Frustrating spins 1/2 and 1 on a triakis tetrahedron

Sites 1, 3, 5, 8 have spin s = 1; sites 2, 4, 6, 7 have spin s = 1/2. H = Σ J Sᵢ·Sⱼ over 18 bonds:
J = 1 on 1–2, 1–4, 1–7, 2–3, 2–8, 3–4, 3–6, 4–5, 5–6, 5–7, 6–8, 7–8
J = x on 2–4, 2–6, 2–7, 4–6, 4–7, 6–7
As x rises from 0, bound the first point x* at which the ground state's total spin changes.

Bounds are rounded outwards (lower ones down, upper ones up), and the intercepts and slopes of the states' lines are rounded up. Percentages come from the printed bounds.

Write H = A + xB. For x ≤ 0, Lieb–Mattis applies to the sublattices {1,3,5,8} and {2,4,6,7}, of spins 4×1 = 4 and 4×1/2 = 2, so S = 2. Let E be the lowest energy with S = 2, and F that of the other 6 sectors. Certified diagonalization (<0.1 s) gives, at x = 0:
S | multiplets | energy ≥ | slope ⟨B⟩ ≤
0 | 30 | −5.206 | 1.093
1 | 72 | −6.466 | 1.296
2 | 76 | −7.870 | 1.362
3 | 52 | −5.503 | 1.398
4 | 24 | −2.373 | 1.441
5 | 7 | 1.499 | 1.501
The one sector left out has energy ≥ 5.999.

Split B into solvable pieces, with S(…) summing spins:
  0.5 S(2,4,6,7)² ≥ 0
Subtract the squares' s(s+1) terms, 2×0.75 = 1.5. So B ≥ −1.5. By Weyl, F ≥ −6.466 − 1.5x while E's state at x = 0 gives E ≤ −7.869 + 1.362x, so x* ≥ 1.403/2.862 ≥ 0.490.

E and F are concave, so they lie above their chords and below their states' lines ⟨A⟩ + x⟨B⟩. The spin holds while one of E's lines is under F's chords, and has changed once one of F's lines is under E's chords. A coarse scan first finds the spin changed at x = 5, so start there.
x = 5: E ≥ −8.324 with line −1.741 − 1.316x, and F ≥ −8.467 (S = 0) with line −1.854 − 1.322x.
  −7.869 + 1.362x minus F's chord is −1.403 at 0 and 7.408 at 5, so x* ≥ 5×1.403/8.811 ≥ 0.79.
  −1.854 − 1.322x minus E's chord is 6.016 at 0 and −0.14 at 5, so x* ≤ 5×6.016/6.156 ≤ 4.89.
x = 3: E ≥ −6.032 with line −3.147 − 0.961x, and F ≥ −6.003 (S = 1) with line −2.884 − 1.039x.
  −7.869 + 1.362x minus F's chord is −1.403 at 0 and 2.22 at 3, so x* ≥ 3×1.403/3.623 ≥ 1.16.
  −1.854 − 1.322x minus E's chord is 0.212 at 3 and −0.14 at 5, so x* ≤ 3 + 2×0.212/0.352 ≤ 4.21.
x = 2: E ≥ −5.733 with line −6.468 + 0.368x, and F ≥ −5.271 (S = 3) with line −3.966 − 0.651x.
  [0, 2] is safe: at worst, where two of E's lines meet at 1.401/0.994, −5.949 < −5.624.
  −6.468 + 0.368x minus F's chord is −0.461 at 2 and 0.639 at 3, so x* ≥ 2 + 1×0.461/1.1 ≥ 2.41.
x = 2.7: E ≥ −5.818 with line −4.297 − 0.562x, and F ≥ −5.761 (S = 3) with line −3.72 − 0.755x.
  [2, 2.7] is safe: at worst, at 2.7, −5.814 < −5.761.
  [2.7, 3] is safe: at worst, where two of E's lines meet at 1.15/0.399, −5.916 < −5.908.
  −3.147 − 0.961x minus F's chord is −0.027 at 3 and 0.515 at 5, so x* ≥ 3 + 2×0.027/0.542 ≥ 3.09.
x = 3.5: E ≥ −6.537 with line −2.8244 − 1.0607x, and F ≥ −6.5701 (S = 0) with line −2.4102 − 1.1885x.
  −3.147 − 0.961x minus F's chord is −0.027 at 3 and 0.0596 at 3.5, so x* ≥ 3 + 0.5×0.027/0.0866 ≥ 3.15.
  −2.4102 − 1.1885x minus E's chord is 0.0563 at 3 and −0.03295 at 3.5, so x* ≤ 3 + 0.5×0.0563/0.08925 ≤ 3.32.
x = 3.2: E ≥ −6.2276 with line −3.0227 − 1.0015x, and F ≥ −6.2198 (S = 0) with line −2.5535 − 1.1456x.
  [3, 3.2] is safe: at worst, at 3.2, −6.227 < −6.220.
  −3.0227 − 1.0015x minus F's chord is −0.0077 at 3.2 and 0.04215 at 3.5, so x* ≥ 3.2 + 0.3×0.0077/0.04985 ≥ 3.246.
  −2.5535 − 1.1456x minus E's chord is 0.00818 at 3.2 and −0.0261 at 3.5, so x* ≤ 3.2 + 0.3×0.00818/0.03428 ≤ 3.272.
x = 3.28: E ≥ −6.3084 with line −2.9709 − 1.0174x, and F ≥ −6.3119 (S = 0) with line −2.5139 − 1.1578x.
  −3.0227 − 1.0015x minus F's chord is −0.0077 at 3.2 and 0.00428 at 3.28, so x* ≥ 3.2 + 0.08×0.0077/0.01198 ≥ 3.2514.
  −2.5139 − 1.1578x minus E's chord is 0.00874 at 3.2 and −0.003084 at 3.28, so x* ≤ 3.2 + 0.08×0.00874/0.011824 ≤ 3.2592.

So 3.2514 ≤ x* ≤ 3.2592. The width is 0.24% of the lower end, and Weyl's bound reached 15% of that end. To first order in x, S = 0 would cross at (−5.206 + 7.87)/(1.362 − 1.093) ≈ 9.90. Classical spins start to cant near 1.33. Further diagonalization finds a ground state with S = 0 at x = 3.27, 5 and 10.